Error bounds on the spin population of C in quartet NaC

NaC has a bond of 2.24 Å, with z pointing from Na to C. Ĥ is the Coulomb Hamiltonian of 5 electrons (12 more are frozen) in 8 orbitals: 5σ² 6σ¹ 2π² of Hartree–Fock (ROHF) in cc-pVTZ, and the 4 virtual combinations closest to the ANO-RCC-MB space. Its rounded integrals define a finite-basis problem, not the continuum one. Energies are in mEh, with totals counted from E(ROHF) = −199.595 Eh. The spin-averaged Fock levels are 5σ −576 (86% on C), 6σ −27 (94% on C), 2π −12 (94% on C), 7σ 12 (97% on Na), 3π 83 (94% on Na) and 8σ 178 (84% on Na). Percentages are uncertified weights of orbitals on atoms and, below, of vectors in excitations i → a of the ROHF determinant (only the largest are listed).

ψ is the lowest of 144 ⁴A₂ states (in C₂v), and A is the spin population of C, n↑ − n↓ on that atom for the largest S_z. Operators are projected on these states. Atomic orbitals are the valence ANO-RCC-MB functions, projected on the active orbitals and Löwdin-orthogonalized. Enclose ⟨A⟩ in ψ from the means E, a and standard deviations σ, Δ of Ĥ, A in trial states φ: configuration interaction truncated by excitation rank. A sharp floor under the second level may be used. Bounds are rounded outwards. Widths are taken from the printed bounds; other table entries, intermediate steps and diagnostics use unrounded values.

As an exception, ratios quoted in the text come from the printed numbers. Bounds on sin θ are rounded up, and the worst-case cos θ down.

The one-electron matrix of n↑ has the rounded eigenvalues 0 (×4), 1 (×4). Filling the unrounded ones from either end with 4 up spins and 1 down spin gives A₋ = −1 ≤ A ≤ A₊ = 4. Shell by shell, ROHF gives 0.9442 (6σ) + 2×0.9438 (2π) ≈ 2.832. The determinant's Δ² = 0.547² is 47% 5σ → 8σ, 35% 2π → 3π and 11% 6σ → 7σ, and its σ² = 83.1² is 22% 5σ 2π → 3π 8σ, 17% 5σ² → 8σ² and 13% 5σ² → 2π 3π. The second ⁴A₂ level (79% 6σ → 7σ), rounded down, is β = 101. A verified Cholesky factorization of Ĥ − β plus a rank-one term proves that only ψ lies below it (this step needs the whole matrix, and is not timed below).

Write ψ = φ cos θ + χ sin θ, with χ ⊥ φ. Any admixture of levels above β adds to the spread of φ's energy, so (Temple, Eckart) tan θ ≤ σ/(β − E), which for CIS is 80.90/(101 + 1.2): at worst, sin θ = 0.621 and cos θ = 0.7838. If B ⪰ 0 has mean b in φ, Cauchy–Schwarz gives ⟨B⟩ ≥ ⟨ψ|B|φ⟩²/b ≥ (b cos θ − Δ sin θ)²/b for a positive bracket (Weinhold). Here a = 2.867 and Δ = 0.5393. For B = A + 1 the bracket is 3.867×0.7838 − 0.5393×0.621 = 2.696, so ⟨A⟩ ≥ −1 + 2.696²/3.867 ≈ 0.8. For B = 4 − A the bracket is 1.133×0.7838 − 0.5393×0.621 = 0.553, so ⟨A⟩ ≤ 4 − 0.553²/1.133 ≈ 3.8.

The same steps for each trial state, with the milliseconds taken to find it, give:
φ | dimension | ms | E | σ | a | Δ | sin θ ≤ | lower | upper
ROHF | 1 | <0.1 | 0.0 | 83.1 | 2.832 | 0.547 | 0.636 | 0.78 | 3.74
CIS | 14 | 0.1 | −1.2 | 80.9 | 2.867 | 0.539 | 0.621 | 0.88 | 3.73
CISD | 59 | 0.2 | −10.0 | 26.6 | 2.803 | 0.596 | 0.234 | 2.33 | 3.13
CISDT | 116 | 0.4 | −10.5 | 1.81 | 2.804 | 0.593 | 0.0163 | 2.784 | 2.824
CISDTQ | 142 | 0.7 | −10.5 | 0.525 | 2.804 | 0.593 | 0.00471 | 2.798 | 2.810

The ROHF value, 2.8318, is first excluded by CISDT, and CISDTQ proves that correlation in this space lowers ⟨A⟩ by 0.021 to 0.034. ⟨A⟩ is positive, as ROHF is the first to prove. The width at CISDTQ is 44% of 0.0275, the distance from ROHF's 2.8318 to the uncertified true 2.8043.

Diagonalization (uncertified) gives E₀ = −10.51 and ⟨A⟩ = 2.8043, and locates the slack. For some of the trial states, the table compares the bound on sin θ that an exact E₀ would allow with the true value, and then shows what the error χ is made of and how much it changes ⟨A⟩:
φ | E − E₀ | Eckart's √((E − E₀)/(β − E₀)) | true sin θ | χ | unsigned cosine of χ and (A − a)φ | linear term, sin 2θ ⟨χ, Aφ⟩ | ⟨A⟩ − a
CIS | 9.3 | 0.29 | 0.14 | 70% doubles | 0.32 | −0.049 | −0.062
CISD | 0.52 | 0.069 | 0.023 | 83% triples | 0.085 | 0.0023 | 0.0017
CISDT | 0.0013 | 0.0035 | 0.00080 | 88% quadruples | 0.047 | 4.5×10⁻⁵ | 4.4×10⁻⁵
CISDTQ | 7.9×10⁻⁵ | 0.00085 | 0.00015 | 96% 5-fold excitations | 0.014 | −2.5×10⁻⁶ | −2.5×10⁻⁶

At CISD, the bound on sin θ is 10 times the truth: it allows for an error only 112 above E₀, while the root-mean-square excitation is 1180. For CISD, (A − a)φ is 97% singles and χ mainly triples, and taking the two as parallel overstates the linear term 12-fold.

With CISDTQ's sin θ ≤ 0.00471, other observables are bounded too:
observable | range | ROHF | a | Δ | lower | upper
dipole moment μ_z, Σqz over all charges q, about the centre of nuclear charge (in D) | [−13.5, 51.5] | −8.412 | −7.759 | 4.72 | −7.804 | −7.713
electron repulsion, Σ1/r_ij over pairs of the 5 active electrons (in Eh) | [1.44, 4.88] | 4.48 | 4.359 | 0.650 | 4.353 | 4.366

Varying Na–C, with new orbitals, CISDTQ gives:
Na–C | β − E | σ | sin θ ≤ | range | a | Δ | lower | upper
1.90 Å | 122 | 0.648 | 0.00530 | [−1, 4] | 2.821 | 0.593 | 2.814 | 2.828
2.24 Å | 112 | 0.525 | 0.00471 | [−1, 4] | 2.804 | 0.593 | 2.798 | 2.810
2.60 Å | 91 | 0.412 | 0.00452 | [−1, 4] | 2.758 | 0.595 | 2.752 | 2.764
3.00 Å | 68 | 0.329 | 0.00486 | [−1, 4] | 2.663 | 0.597 | 2.656 | 2.669
3.60 Å | 54 | 0.213 | 0.00392 | [−1, 4] | 2.1857 | 0.460 | 2.1820 | 2.1894

So ⟨A⟩ falls at each step from 1.90 Å to 3.60 Å.